The monomer–dimer gas on the checkerboard lattice with two types of bond

The infinite checkerboard lattice has sites A and B in each cell (r₁,r₂). With a bare letter meaning cell 0, the bonds of type 1 are the translates of A–B, A–B(1,0), A–B(0,−1) and A–B(1,−1); those of type 2 are the translates of A–A(1,0) and B–B(0,1). Dimers cover bonds, no two sharing a site, with activity z on type 1 and 2z on type 2, where z = 1/4. Bound the pressure p = lim (ln Z)/N per site.

Bounds are rounded outwards (lower ones down, upper ones up). Gaps and percentages come from the printed numbers.

By Heilmann–Lieb the matching polynomial's roots are real, with squares x ≤ 4×7 = 28, as a path continues along bonds of total weight at most 7. So p is the mean of g(x) = ½ ln(1 + (1/4)x), whose derivatives alternate in sign. By Godsil, ⟨xᵏ⟩ counts closed walks of length 2k on the tree of self-avoiding paths, each outward step weighted by its activity over z.

From any site, the paths of 1, 2, … steps weigh 8, 52, 316, 1892, 11340, and the closed walks of 2, 4, … steps 8, 8² + 4×7 + 2×2×6 = 116, 8³ + 2×8×52 + 4×7² + 2×2×6² + 316 = 2000, then 37476 and 737688.
With four rings of 3 bonds per cell, of total weight 8, the mean first departs from that on the tree of all non-reversing paths at k = 3: 2024 − 6×8/2 = 2000.

For k = 0, 1, …, the moments mₖ = ⟨xᵏ⟩ begin 1, 8, 116, 2000, 37476, 737688, 15003392, 312337376. The means of (28 − x)xᵏ begin 20, 108, 1248, 18524, 311640, 5651872.

A Gauss, Radau or Lobatto rule replaces the spectrum by a few weighted nodes with the same moments up to order K, fixing none, one or both ends of x's range as nodes. The others are the roots of a polynomial that is orthogonal under the weight which vanishes at those ends. The rule integrates a Hermite interpolant of g, whose remainder has one sign, so rules with a node at 0 give lower bounds and the others upper bounds.
K = 1: Lobatto gives (5/7) g(0) + (2/7) g(28), so p ≥ 0.297.
   Gauss gives g(8), so p ≤ 0.550.
K = 2: Radau gives (13/29) g(0) + (16/29) g(29/2), so p ≥ 0.422.
   Radau gives (100/113) g(27/5) + (13/113) g(28) ≈ 0.378 + 0.120, so p ≤ 0.498.
K = 3: Lobatto gives (277/728) g(0) + 0.5683 g(104/9) + (53/1036) g(28) ≈ 0 + 0.386 + 0.053, so p ≥ 0.439.
   Gauss, from the roots of 13x² − 268x + 636, gives 0.6524 g(2.736) + 0.3476 g(17.88) ≈ 0.1700 + 0.2953, so p ≤ 0.466.
K = 4: Radau, from the roots of 159x² − 4238x + 21701, gives 0.2876 g(0) + 0.4727 g(6.914) + 0.2397 g(19.74) ≈ 0 + 0.2372 + 0.2134, so p ≥ 0.4506.
   Radau, from the roots of 831x² − 14731x + 27693, gives 0.585776 g(2.1377) + 0.390826 g(15.589) + 0.0233983 g(28) ≈ 0.12540 + 0.31045 + 0.02433, so p ≤ 0.4602.
K = 5: Lobatto, from the roots of 27693x² − 658698x + 2861759, gives 0.2578 g(0) + 0.446865 g(5.72023) + 0.284441 g(18.0655) + 0.010902 g(28) ≈ 0 + 0.198389 + 0.242873 + 0.011335, so p ≥ 0.4525.
   Gauss, from the roots of 6241x³ − 204594x² + 1640251x − 1871104, gives 0.472771 g(1.36276) + 0.353148 g(10.5334) + 0.17408 g(20.886) ≈ 0.06930 + 0.22781 + 0.15911, so p ≤ 0.4563.
K = 6: Radau, from the roots of 467776x³ − 18121065x² + 197206978x − 520531603, gives 0.21011 g(0) + 0.38130 g(3.891) + 0.27615 g(13.23) + 0.13244 g(21.62) ≈ 0 + 0.1295 + 0.2016 + 0.1230, so p ≥ 0.4541.
   Radau, from the roots of 5164165x³ − 154730481x² + 1099092586x − 1062967573, gives 0.4354 g(1.144) + 0.3464 g(9.139) + 0.2132 g(19.68) + 0.005025 g(28) ≈ 0.0548 + 0.2060 + 0.1896 + 0.0052, so p ≤ 0.4556.

Gaps are relative to the last row's midpoint, p ≈ 0.455, and K = 9 is skipped.
K | p ≥ | p ≤ | gap/p
6 | 0.4541 | 0.4556 | 0.33%
7 | 0.45440 | 0.45496 | 0.12%
8 | 0.45463 | 0.45486 | 0.051%
10 | 0.454708 | 0.454746 | 0.0084%
11 | 0.454714 | 0.454731 | 0.0037%
These rules and 11 exact moments took 1 s. The Mayer series begins 1 − 29/16 + 125/24 − 9369/512 ≈ −13.90, with growing terms. At K = 8, knowing only x ≤ 56 gives p ≤ 0.45491, and having no ceiling p ≤ 0.45496, which multiply the gap by 1.2 and 1.4.

The covered share of the sites is ρ = ⟨zx/(1 + zx)⟩. Its derivatives in x alternate too, and the rules without the top node are Padé approximants. These are the first few.
ρ ≤ 8z/(1 + 8z) ≤ 0.6667
ρ ≥ 16z/(2 + 29z) ≥ 0.4324
ρ ≤ (104z + 636z²)/(13 + 268z + 636z²) ≤ 0.5491
ρ ≥ (1272z + 15460z²)/(159 + 4238z + 21701z²) ≥ 0.4987
ρ ≤ (49928z + 912796z² + 1871104z³)/(6241 + 204594z + 1640251z² + 1871104z³) ≤ 0.5222
K = 11 gives 0.51498 ≤ ρ ≤ 0.51514. The Bethe approximation, which ignores rings, gives p ≈ 0.4559, and that lies 0.26% of p above the upper bound.